Lower bounds from smaller clusters, for charges (+4, −1, −1, −1) of masses (2, 1.5, 1, 1)

Four point charges move in continuous three-dimensional space, with H = Σ pᵢ²/2mᵢ + Σᵢ<ⱼ qᵢqⱼ/rᵢⱼ and ħ = 1. Particles 1 to 4 have charges +4, −1, −1, −1 and masses 2, 1.5, 1, 1. E is the bottom of the spectrum, at zero total momentum, with identical particles symmetric in space. Labels such as 12 name groups of particles. Bound E by splitting H.

Bounds are rounded outwards (lower ones down, upper ones up), with each ν in the sums over pairs rounded down. Gaps, and percentages of them, come from the printed numbers.

If H is split into pieces, E is at least the sum of their ground energies. An attraction −g/r with kinetic energy νk²/2, where the momentum k is conjugate to the separation, has the ground energy −g²/(2ν). An isolated pair has ν = 1/mᵢ + 1/mⱼ:
attracting pairs | g | ν | energy alone
12 | 4 | 7/6 | −48/7
13, 14 | 4 | 1.5 | −16/3

Drop the repulsions (23, 24, 34) and divide each particle's kinetic energy equally among its attractions. Rounded down, the pairs get ν₁₂ = 5/6; ν₁₃ = ν₁₄ = 7/6, so E ≥ −½[16/(5/6) + 2 × 16/(7/6)] ≥ −23.315. Better, particle 1 gives 0.78 to 12, 0.11 to 13 and 0.11 to 14. Then ν₁₂ = 1.056; ν₁₃ = ν₁₄ = 1.055, and E ≥ −½[16/1.056 + 2 × 16/1.055] ≥ −22.742.

At zero total momentum p₁ can be eliminated, and any combination Σcₙpₙ with cⱼ − cᵢ = 1 (and c₁ = 0) is conjugate to the separation of i and j. A semidefinite program picks
k₁₂ = p₂ + 0.237p₃ + 0.237p₄, ν₁₂ = 1.105
k₁₃ = 0.147p₂ + p₃ + 0.156p₄, ν₁₃ = 1.403
k₁₄ = 0.147p₂ + 0.156p₃ + p₄, ν₁₄ = 1.403
To three decimals, Σνk² is 1.166p₂² + 1.499p₃² + 1.499p₄² + 1.001p₂·p₃ + 1.001p₂·p₄ + p₃·p₄, and twice the kinetic energy is 1.167p₂² + 1.5p₃² + 1.5p₄² + p₂·p₃ + p₂·p₄ + p₃·p₄. Unrounded, the latter minus the former is positive semidefinite. So E ≥ −½[16/1.105 + 2 × 16/1.403] ≥ −18.644.

A triple can also keep part of a repulsion. Each takes a positive part of the kinetic form, which fixes its three ν (rounded here, with their shares of the isolated values; the rest of each is spent in triples that lack that pair). Its energy is at least inf (hφ)/φ for its Hamiltonian h and any φ > 0 (Barta). Here log φ is a polynomial of 255 terms in compactified distances, and Bernstein expansions verify the infimum. With optimized shares:
123 (and likewise 124): potential −2/r₁₂ − 2.08/r₁₃ + 1/r₂₃, with ν₁₂ = 0.5780 (50%), ν₁₃ = 0.7528 (50%), ν₂₃ = 0.6894 (41%). Its pair 12 alone would have −3.460, and the triple is above −4.7267.
134: potential −1.92/r₁₃ − 1.92/r₁₄ + 1/r₃₄, with ν₁₃ = 0.7256 (48%), ν₁₄ = 0.7256 (48%), ν₃₄ = 0.8375 (42%). Its pair 13 alone would have −2.540, and the triple is above −3.6598.
So E ≥ −2 × 4.7267 − 3.6598 ≥ −13.114.

From above, 200 correlated Gaussians give E ≤ −12.970, in ball arithmetic. Relative to that energy:
pieces | E ≥ | gap | seconds
pairs, equal shares | −23.315 | 80% | –
pairs, tuned shares | −22.742 | 75% | –
pairs, mixed momenta | −18.644 | 44% | 0.02
triples | −13.114 | 1.1% | 33
Thus −13.114 ≤ E ≤ −12.970, from the row for triples. Triples close 97% of the gap that pairs leave.

The rest is uncertified. The triples' own trial energies add up to −13.081, so up to about 23% of their gap comes from bounding them, and the rest from the splitting. With the repulsions dropped, the best triples would give about −18.5. In the Gaussian state the repulsion is 3.30 (23, 24) and 1.38 (34), or 82% of the pairs' gap of 5.674. Each triple's mean in that state exceeds its bound. The last column is the loss, relative to |E|, of the best splitting without that triple and its copies.
triple | mean | excess, over all copies | loss without it
123 (×2) | −4.6772 | 0.0990 | 29%
134 | −3.6165 | 0.0433 | 12%

The relaxations' optimal ⟨1/r⟩, beside the Gaussian state's:
pairs | coupling | pairs' optimum | triples' optimum | Gaussians
12 | −4 | 3.62 | 3.2 | 3.18
13, 14 | −4 | 2.85 | 2.2 | 2.24
23, 24 | +1 | dropped | 1.6 | 1.65
34 | +1 | dropped | 1.3 | 1.38